Testing whether energies add for a linear rotor in an axial field

(a) A linear rotor has H = L² + V with V = −4 cos θ + 4 cos²θ, in units of its rotational constant. E₀ is its lowest energy. The ground state has no node, so work among functions of θ alone. Here ∇²ψ = ψ″ + ψ′ cot θ, with weight sin θ. With c = cos θ ∈ [−1, 1], V = 4c² − 4c. Let e₁ and e₂ be the corresponding energies with V replaced by V₁ = −4c and by V₂ = 4c². Prove or refute the claim E₀ ≥ e₁ + e₂.
(b) As in (a), with V = −4 cos θ + 16 cos²θ (which becomes 16c² − 4c) and V₂ = 16c².

Bounds are rounded outwards (lower ones down, upper ones up). Percentages and bounds on e₁ + e₂ come from the rounded numbers as printed.

(a) Adding the two Hamiltonians counts the kinetic energy twice, so the claim is not automatic. For real W(θ), integrating ‖ψ′ + Wψ‖² by parts gives H = A†A + U, with A = d/dθ + W and U = V + div W − W², where div W = W′ + W cot θ. As A†A ≥ 0, H ≥ inf U, and a number lies under U if the difference can be written with no negative term.

For V₁. Take ψ = 1 + 5c/3 + c², so that ψ′ = (−2c − 5/3) sin θ. Averaging over the normalized measure, ⟨cⁿ⁺²⟩/⟨cⁿ⟩ = (n + 1)/(n + 3) and odd moments vanish, so ⟨c²⟩ = 1/3 and ⟨c⁴⟩ = 1/5. Then
  norm = ⟨c⁴ + 10c³/3 + 43c²/9 + 10c/3 + 1⟩ = 1/5 + 43/27 + 1 = 377/135
  kinetic = ⟨−4c⁴ − 20c³/3 + 11c²/9 + 20c/3 + 25/9⟩ = −4/5 + 11/27 + 25/9 = 322/135
  potential = ⟨−4c⁵ − 40c⁴/3 − 172c³/9 − 40c²/3 − 4c⟩ = −8/3 − 40/9 = −64/9
and e₁ ≤ (322/135 − 64/9)/(377/135) = −22/13 < −1.69.

For V₂. Take ψ = 1 − c²/2, so that ψ′ = c sin θ. Averaging over the normalized measure, ⟨cⁿ⁺²⟩/⟨cⁿ⟩ = (n + 1)/(n + 3) and odd moments vanish, so ⟨c²⟩ = 1/3, ⟨c⁴⟩ = 1/5 and ⟨c⁶⟩ = 1/7. Then
  norm = ⟨c⁴/4 − c² + 1⟩ = 1/20 − 1/3 + 1 = 43/60
  kinetic = ⟨−c⁴ + c²⟩ = −1/5 + 1/3 = 2/15
  potential = ⟨c⁶ − 4c⁴ + 4c²⟩ = 1/7 − 4/5 + 4/3 = 71/105
and e₂ ≤ (2/15 + 71/105)/(43/60) = 340/301 < 1.13.

For V. With W = (bc + a) sin θ, U = b²c⁴ + 2abc³ + (a² − b² + 3b + 4)c² + (−2ab + 2a − 4)c − a² − b, and inf U is largest near a = 0.971 and b = −0.962. For W = (1 − c) sin θ,
  div W = −3c² + 2c + 1 and W² = −c⁴ + 2c³ − 2c + 1
  U = c⁴ − 2c³ + c²
  U = c²(1 − c)² ≥ 0
so E₀ ≥ 0.

So e₁ + e₂ ≤ −0.56 < 0.00 ≤ E₀, and the claim is true here. Numerically (uncertified) e₁ ≈ −1.705, e₂ ≈ 1.128 and E₀ ≈ 0.074, so the sum is off by 61% of the zero-point energy (1.07).

(b) For V₁. Take ψ = 1 + c, so that ψ′ = −sin θ. Averaging over the normalized measure, ⟨cⁿ⁺²⟩/⟨cⁿ⟩ = (n + 1)/(n + 3) and odd moments vanish, so ⟨c²⟩ = 1/3. Then
  norm = ⟨c² + 2c + 1⟩ = 1/3 + 1 = 4/3
  kinetic = ⟨−c² + 1⟩ = −1/3 + 1 = 2/3
  potential = ⟨−4c³ − 8c² − 4c⟩ = −8/3
and e₁ ≤ (2/3 − 8/3)/(4/3) = −3/2 = −1.5.

For V₂. Take ψ = 1 − c², so that ψ′ = 2c sin θ. Averaging over the normalized measure, ⟨cⁿ⁺²⟩/⟨cⁿ⟩ = (n + 1)/(n + 3) and odd moments vanish, so ⟨c²⟩ = 1/3, ⟨c⁴⟩ = 1/5 and ⟨c⁶⟩ = 1/7. Then
  norm = ⟨c⁴ − 2c² + 1⟩ = 1/5 − 2/3 + 1 = 8/15
  kinetic = ⟨−4c⁴ + 4c²⟩ = −4/5 + 4/3 = 8/15
  potential = ⟨16c⁶ − 32c⁴ + 16c²⟩ = 16/7 − 32/5 + 16/3 = 128/105
and e₂ ≤ (8/15 + 128/105)/(8/15) = 23/7 < 3.29.

For V. With W = (bc + a) sin θ, U = b²c⁴ + 2abc³ + (a² − b² + 3b + 16)c² + (−2ab + 2a − 4)c − a² − b, and inf U is largest near a = 0.546 and b = −3.00. For W = (1/2 − 3c) sin θ,
  div W = −9c² + c + 3 and W² = −9c⁴ + 3c³ + 35c²/4 − 3c + 1/4
  U = 9c⁴ − 3c³ − 7c²/4 + 11/4
  U − 39/16 = 9c⁴ − 3c³ − 7c²/4 + 5/16 = 9(c² − c/6 − 1/6)² + (c − 1/4)² ≥ 0
so E₀ ≥ 39/16 > 2.43.

So e₁ + e₂ ≤ 1.79 < 2.43 ≤ E₀, and the claim is true here. Numerically (uncertified) e₁ ≈ −1.705, e₂ ≈ 3.172 and E₀ ≈ 2.864, so the sum is off by 45% of the zero-point energy (3.11).